A self-gravitating Bose mixture of 2 + 2 particles with masses 1 and 2

In the 3D continuum (ħ = 1), 2 bosons A of mass 1 and 2 bosons B of mass 2 attract through −g/r, with g = 1 for AA, 4 for BB and 2 for AB. Bound the lowest energy E at zero total momentum.

Final and intermediate bounds are rounded outwards (lower ones down, upper ones up). Gaps come from the printed bounds.

1. Sharing the kinetic energy. Give like pairs k = (pᵢ − pⱼ)/2, and unlike ones, with i in A, k = xpᵢ − ypⱼ, where x + y = 1. Each k is conjugate to its pair's separation, so if the kinetic energy is Σ ak², H is a sum of hydrogen atoms, each at least −g²/(4a). Let S and S′ be each species' sum of p², and ±Q its total momentum. Then Σ k² is (2S − Q²)/4 over AA, (2S′ − Q²)/4 over BB, and 2x²S + 2y²S′ + 2xyQ² over AB. Matching the kinetic energy fixes the three a. The best x below comes from a scan.
x = 1/2: (5/8)(2S − Q²)/4 + (1/8)(2S′ − Q²)/4 + (3/8)(S/2 + S′/2 + Q²/2) = S/2 + S′/4,
so E ≥ −(1²/(5/8) + 4²/(1/8) + 4·2²/(3/8))/4 = −646/15 ≥ −43.07.
x = 2/3: (1/3)(2S − Q²)/4 + (1/3)(2S′ − Q²)/4 + (3/8)(8S/9 + 2S′/9 + 4Q²/9) = S/2 + S′/4,
so E ≥ −(1²/(1/3) + 4²/(1/3) + 4·2²/(3/8))/4 = −281/12 ≥ −23.42.
x = 3/4: (5/32)(2S − Q²)/4 + (13/32)(2S′ − Q²)/4 + (3/8)(9S/8 + S′/8 + 3Q²/8) = S/2 + S′/4,
so E ≥ −(1²/(5/32) + 4²/(13/32) + 4·2²/(3/8))/4 = −4312/195 ≥ −22.12.

2. Local energy. For ψ > 0, E is at least the least Hψ/ψ (Barta). Take a product of e^(−cr) over pairs, with c = μg and μ the reduced mass. Every 1/r cancels, each pair leaves −c²/(2μ), and each angle leaves −w cos θ, with w the product of the corner's two c over its mass. Maximize each triangle's three angles together. With unit vectors eᵢ along the opposite sides, taken round the triangle, Σ wᵢ cos θᵢ = w₁w₂w₃(Σ 1/wᵢ² − |Σ eᵢ/wᵢ|²)/2. Drop the square, unless one 1/w outweighs the other two: then the maximum is on a line, the two larger w less the smallest. Here c = 1/2 for AA, 4 for BB and 4/3 for AB, and the pairs leave −1/4 − 8 − 4·(4/3) = −163/12.
Two triangles AAB: w = 2/3, 2/3, 8/9 give at most ((8/9)·(2/3)/(2/3) + (8/9)·(2/3)/(2/3) + (2/3)·(2/3)/(8/9))/2 ≤ 1.139
Two triangles ABB: w = 16/9, 8/3, 8/3 give at most ((8/3)·(8/3)/(16/9) + (8/3)·(16/9)/(8/3) + (8/3)·(16/9)/(8/3))/2 ≤ 3.778
So E ≥ −163/12 − 2·1.139 − 2·3.778 = −17563/750 ≥ −23.42.

3. Product states. Any state bounds E from above, by −V²/(4T) after the best dilation, where V is its attraction and T its kinetic energy less the centre of mass's. N particles of mass m add N(1/m − 1/6)⟨p²⟩/2 to T. Clouds from e^(−ar) and e^(−br) have ⟨1/r₁₂⟩ = ab(a² + 3ab + b²)/(a + b)³, which is 5a/8 at a = b. For e^(−ar²/2) and e^(−br²/2) it's 2√(ab/(π(a + b))). T is 5/6 of an A's ⟨p²⟩ plus 1/3 of a B's.
With A in e^(−5r) and B in e^(−9r), T = (5/6)·25 + (1/3)·81 = 287/6 and V = 5·5/8 + 4·5·9/8 + 8·5·9·(5² + 3·5·9 + 9²)/14³ ≥ 57.243. So E ≤ −57.243²/(4·(287/6)) ≤ −17.12.
With A in e^(−r²/2) and B in e^(−3r²/2), T = 1.5·(5/6 + (1/3)·3) = 11/4 and V = (2/√π)(√(1/2) + 4·√(3/2) + 8·√(3/4)) ≥ 14.143. So E ≤ −14.143²/(4·(11/4)) ≤ −18.18.

Result: −22.12 ≤ E ≤ −18.18. Relative to the trial state's total binding, 18.18, the gaps are 137% (shared kinetic energy at x = 1/2), 28.8% (shared kinetic energy at x = 2/3), 21.7% (shared kinetic energy at x = 3/4) and 28.8% (local energy). Alone, each species' energy is at least −N²(N − 1)mg²/16 (Hall–Post), or −1/4 − 8 in all, so mixing gains at least 9.93.

Second case. 2 bosons A of mass 1 and 2 bosons B of mass 2 attract through −g/r, with g = 1 for AA, 1 for BB and 1 for AB.

1. Sharing the kinetic energy.
x = 1/2: (5/8)(2S − Q²)/4 + (1/8)(2S′ − Q²)/4 + (3/8)(S/2 + S′/2 + Q²/2) = S/2 + S′/4,
so E ≥ −(1²/(5/8) + 1²/(1/8) + 4·1²/(3/8))/4 = −76/15 ≥ −5.067.
x = 2/3: (1/3)(2S − Q²)/4 + (1/3)(2S′ − Q²)/4 + (3/8)(8S/9 + 2S′/9 + 4Q²/9) = S/2 + S′/4,
so E ≥ −(1²/(1/3) + 1²/(1/3) + 4·1²/(3/8))/4 = −25/6 ≥ −4.167.
x = 5/8: (53/128)(2S − Q²)/4 + (37/128)(2S′ − Q²)/4 + (3/8)(25S/32 + 9S′/32 + 15Q²/32) = S/2 + S′/4,
so E ≥ −(1²/(53/128) + 1²/(37/128) + 4·1²/(3/8))/4 ≥ −4.136.

2. Local energy. Here c = 1/2 for AA, 1 for BB and 2/3 for AB, and the pairs leave −1/4 − 1/2 − 4·(1/3) = −25/12.
Two triangles AAB: w = 1/3, 1/3, 2/9 give at most ((1/3)·(1/3)/(2/9) + (1/3)·(2/9)/(1/3) + (1/3)·(2/9)/(1/3))/2 ≤ 0.4723
Two triangles ABB: w = 4/9, 1/3, 1/3 give at most ((4/9)·(1/3)/(1/3) + (4/9)·(1/3)/(1/3) + (1/3)·(1/3)/(4/9))/2 ≤ 0.5695
So E ≥ −25/12 − 2·0.4723 − 2·0.5695 = −7813/1875 ≥ −4.167.

3. Product states. T is 5/6 of an A's ⟨p²⟩ plus 1/3 of a B's.
With A in e^(−7r) and B in e^(−10r), T = (5/6)·49 + (1/3)·100 = 445/6 and V = 5·7/8 + 5·10/8 + 4·7·10·(7² + 3·7·10 + 10²)/17³ ≥ 31.085. So E ≤ −31.085²/(4·(445/6)) ≤ −3.257.
With A in e^(−3r²) and B in e^(−11r²/2), T = 1.5·((5/6)·6 + (1/3)·11) = 13 and V = (2/√π)(√3 + √(11/2) + 4·√(66/17)) ≥ 13.493. So E ≤ −13.493²/(4·13) ≤ −3.501.

Result: −4.136 ≤ E ≤ −3.501. Relative to the trial state's total binding, 3.501, the gaps are 44.7% (shared kinetic energy at x = 1/2), 19.0% (shared kinetic energy at x = 2/3), 18.1% (shared kinetic energy at x = 5/8) and 19.0% (local energy). Alone, each species' energy is at least −N²(N − 1)mg²/16 (Hall–Post), or −1/4 − 1/2 in all, so mixing gains at least 2.751.

Third case. 2 bosons A of mass 1 and 2 bosons B of mass 2 attract through −g/r, with g = 1 for AA, 1 for BB and 2 for AB.

1. Sharing the kinetic energy.
x = 1/2: (5/8)(2S − Q²)/4 + (1/8)(2S′ − Q²)/4 + (3/8)(S/2 + S′/2 + Q²/2) = S/2 + S′/4,
so E ≥ −(1²/(5/8) + 1²/(1/8) + 4·2²/(3/8))/4 = −196/15 ≥ −13.07.
x = 2/3: (1/3)(2S − Q²)/4 + (1/3)(2S′ − Q²)/4 + (3/8)(8S/9 + 2S′/9 + 4Q²/9) = S/2 + S′/4,
so E ≥ −(1²/(1/3) + 1²/(1/3) + 4·2²/(3/8))/4 = −73/6 ≥ −12.17.

2. Local energy. Here c = 1/2 for AA, 1 for BB and 4/3 for AB, and the pairs leave −1/4 − 1/2 − 4·(4/3) = −73/12.
Two triangles AAB: w = 2/3, 2/3, 8/9 give at most ((8/9)·(2/3)/(2/3) + (8/9)·(2/3)/(2/3) + (2/3)·(2/3)/(8/9))/2 ≤ 1.139
Two triangles ABB: w = 16/9, 2/3, 2/3 give at most ((16/9)·(2/3)/(2/3) + (16/9)·(2/3)/(2/3) + (2/3)·(2/3)/(16/9))/2 ≤ 1.903
So E ≥ −73/12 − 2·1.139 − 2·1.903 ≥ −12.17.

3. Product states. T is 5/6 of an A's ⟨p²⟩ plus 1/3 of a B's.
With A in e^(−5r) and B in e^(−7r), T = (5/6)·25 + (1/3)·49 = 223/6 and V = 5·5/8 + 5·7/8 + 8·5·7·(5² + 3·5·7 + 7²)/12³ ≥ 36.504. So E ≤ −36.504²/(4·(223/6)) ≤ −8.96.
With A in e^(−2r²) and B in e^(−7r²/2), T = 1.5·((5/6)·4 + (1/3)·7) = 17/2 and V = (2/√π)(√2 + √(7/2) + 8·√(28/11)) ≥ 18.108. So E ≤ −18.108²/(4·(17/2)) ≤ −9.64.

Result: −12.17 ≤ E ≤ −9.64. Relative to the trial state's total binding, 9.64, the gaps are 35.6% (shared kinetic energy at x = 1/2), 26.2% (shared kinetic energy at x = 2/3) and 26.2% (local energy). Alone, each species' energy is at least −N²(N − 1)mg²/16 (Hall–Post), or −1/4 − 1/2 in all, so mixing gains at least 8.89.